A one-dimensional cluster A₃B₃ with contact forces

The real line holds three bosons A of mass 2 and three bosons B of mass 3. H = Σpᵢ²/2mᵢ + Σgᵢⱼδ(xᵢ − xⱼ) over 15 pairs (ħ = 1), where g(AA) = −4, g(AB) = −4 and g(BB) = −1. Is A₃B₃ stable, and where is the bottom E of its spectrum?

Decimal bounds, including those on the margin of stability, are rounded outwards (lower ones down, upper ones up). Percentages come from the printed bounds.

A pair of reduced mass μ has the cusp exp(−κ|x|), with κ = −μg: κ(AA) = 4 × 1 = 4, κ(AB) = 4 × 6/5 = 24/5 and κ(BB) = 1 × 3/2 = 3/2. So A₂ is bound at −½ × 4 × 4 = −8, AB is bound at −½ × 24/5 × 4 = −48/5 and B₂ is bound at −½ × 3/2 × 1 = −3/4.

Hall–Post: the internal kinetic energy is the sum of the pairs' relative ones with weights (mᵢ + mⱼ)/15, and each weight divides that pair's energy. That gives E ≥ −3 × 8/(4/15) − 9 × (48/5)/(1/3) − 3 × (3/4)/(2/5) = −14193/40 = −354.8250.

Barta: E is at least the least Hψ/ψ of any positive ψ. The product ψ of the 15 cusps cancels every δ, and decays in each gap at the rate a = Σκ of the pairs spanning it. With vᵢ = −∂ᵢ ln ψ/mᵢ, the ten orderings up to reflection have
ordering | a | v | Hψ/ψ = −Σ½mv² | probability, rounded to sum to 1
AAABBB | 112/5, 184/5, 216/5, 159/5, 87/5 | −56/5, −36/5, −16/5, 19/5, 24/5, 29/5 | −1471/5 | 0.0694
AABABB | 112/5, 184/5, 35, 159/5, 87/5 | −56/5, −36/5, 3/5, 8/5, 24/5, 29/5 | −1327/5 | 0.0856
AABBAB | 112/5, 184/5, 35, 151/5, 87/5 | −56/5, −36/5, 3/5, 8/5, 32/5, 29/5 | −6827/25 | 0.0901
AABBBA | 112/5, 184/5, 35, 151/5, 112/5 | −56/5, −36/5, 3/5, 8/5, 13/5, 56/5 | −7931/25 | 0.0700
ABAABB | 112/5, 151/5, 35, 159/5, 87/5 | −56/5, −13/5, −12/5, 8/5, 24/5, 29/5 | −5723/25 | 0.1043
ABABAB | 112/5, 151/5, 35, 151/5, 87/5 | −56/5, −13/5, −12/5, 8/5, 32/5, 29/5 | −1183/5 | 0.1098
ABABBA | 112/5, 151/5, 35, 151/5, 112/5 | −56/5, −13/5, −12/5, 8/5, 13/5, 56/5 | −7019/25 | 0.0853
ABBAAB | 112/5, 151/5, 35, 151/5, 87/5 | −56/5, −13/5, −8/5, 12/5, 32/5, 29/5 | −1183/5 | 0.1098
BAAABB | 87/5, 151/5, 35, 159/5, 87/5 | −29/5, −32/5, −12/5, 8/5, 24/5, 29/5 | −4619/25 | 0.1343
BAABAB | 87/5, 151/5, 35, 151/5, 87/5 | −29/5, −32/5, −12/5, 8/5, 32/5, 29/5 | −4811/25 | 0.1414
The least value, in AABBBA, proves E ≥ −7931/25 = −317.2400. The probabilities go as 1/Πa, and averaging with their unrounded values gives E ≤ −241.7551.

The v need not be a gradient. Squaring ∂ᵢ + mᵢvᵢ proves E ≥ −max Σ½mv² whenever the separation speeds of two neighbours, before and after their exchange, add up to at least −2g: 8 for AA, 8 for AB and 2 for BB. The optimum rounds to this, with v reversed and negated in mirror images.
ordering | v | Σ½mv²
AAABBB | −10.51, −6.51, −2.51, 3.34, 4.34, 5.34 | 246.9005
AABABB | −10.58, −6.58, −0.48, 1.67, 4.9, 5.9 | 246.5973
AABBAB | −10.4, −6.4, −0.05, 0.95, 5.72, 6.51 | 246.76605
AABBBA | −10.14, −6.14, 0.47, 1.47, 2.47, 9.68 | 246.94565
ABAABB | −10.62, −4.13, −2.23, 1.77, 5.27, 6.27 | 247.10425
ABABAB | −10.5, −3.84, −2.19, 1.45, 5.95, 6.89 | 246.9289
ABABBA | −10.26, −3.42, −2.03, 1.97, 2.97, 10.03 | 246.5867
ABBAAB | −10.23, −3.35, −2.35, 2.01, 6.01, 7.17 | 247.04395
BAAABB | −7.71, −6.2, −2.2, 1.8, 5.56, 6.56 | 246.60695
BAABAB | −7.51, −6.17, −2.17, 1.83, 6.07, 7.19 | 246.79035
In ABABBA, for instance, AB has 6.84 + 1.16 = 8 with BAABBA, BA has 1.39 + 6.61 = 8 with AABBBA, AB has 4 + 4 = 8 with ABBABA, BB has 2 × 1 = 2 and BA has 7.06 + 0.94 = 8 with ABABAB. Hence E ≥ −247.10425.

For an upper bound, let the rate in a gap depend freely on the two groups that it separates: a = 21.1 for A–A₂B₃, 19.6 for B–A₃B₂, 34.9 for A₂–AB₃, 31.5 for AB–A₂B₂, 33.5 for B₂–A₃B, 41.4 for A₃–B₃ and 36.1 for A₂B–AB₂.
ordering | probability, rounded to sum to 1 | v | Σ½mv² | contacts Σga
AAABBB | 0.0797 | −10.55, −6.9, −3.25, 79/30, 139/30, 98/15 | 276.1 | −84.4 − 139.6 − 165.6 − 33.5 − 19.6 = −442.7
AABABB | 0.0914 | −10.55, −6.9, −0.4, 1.3, 139/30, 98/15 | 257.1 | −84.4 − 139.6 − 144.4 − 134 − 19.6 = −522
AABBAB | 0.0972 | −10.55, −6.9, −0.4, 23/15, 5.95, 98/15 | 262.1 | −84.4 − 139.6 − 36.1 − 126 − 78.4 = −464.5
AABBBA | 0.0902 | −10.55, −6.9, −0.4, 23/15, 52/15, 10.55 | 292.0 | −84.4 − 139.6 − 36.1 − 31.5 − 84.4 = −376
ABAABB | 0.1012 | −10.55, −52/15, −2.3, 1.3, 139/30, 98/15 | 232.5 | −84.4 − 126 − 144.4 − 134 − 19.6 = −508.4
ABABAB | 0.1077 | −10.55, −52/15, −2.3, 23/15, 5.95, 98/15 | 237.6 | −84.4 − 126 − 144.4 − 126 − 78.4 = −559.2
ABABBA | 0.1000 | −10.55, −52/15, −2.3, 23/15, 52/15, 10.55 | 267.5 | −84.4 − 126 − 144.4 − 31.5 − 84.4 = −470.7
ABBAAB | 0.1077 | −10.55, −52/15, −23/15, 2.3, 5.95, 98/15 | 237.6 | −84.4 − 31.5 − 144.4 − 126 − 78.4 = −464.7
BAAABB | 0.1090 | −98/15, −5.95, −2.3, 1.3, 139/30, 98/15 | 202.6 | −78.4 − 126 − 144.4 − 134 − 19.6 = −502.4
BAABAB | 0.1159 | −98/15, −5.95, −2.3, 23/15, 5.95, 98/15 | 207.7 | −78.4 − 126 − 144.4 − 126 − 78.4 = −553.2
The unrounded entries give E ≤ −244.7909, and sums of 3, 8 and 24 such functions, which lack in–out correlation between identical particles, give −245.0399, −245.1983 and −245.2828 (0.85 s).

Against E ≤ −245.2828, relative gaps are 45% for Hall–Post, 29% for Barta and 0.63% for the unrounded v, whose bound is −246.8282 (20 ms). Uncertified, the optimum's multipliers (and the trial state) give probability 0.098 (0.111) to BAABAB, 0.104 (0.107) to ABBAAB and 0.106 (0.107) to ABABAB, the trial state's three likeliest orderings, while ⟨δ⟩ is 9.60 (9.49) for AA, 9.81 (9.74) for AB and 8.39 (8.71) for BB.

The same bound on the fragments gives thresholds of at least −159.7268 for B + A₃B₂, at least −124.1432 for A + A₂B₃, at least −88.7260 for B₂ + A₃B, at least −84.6024 for AB + A₂B₂, at least −60.8455 for A₂B + AB₂, at least −53.2810 for A₂ + AB₃ and −35 for A₃ + B₃. So A₃B₃ is stable, by at least 85.5560, or about 35% of |E|.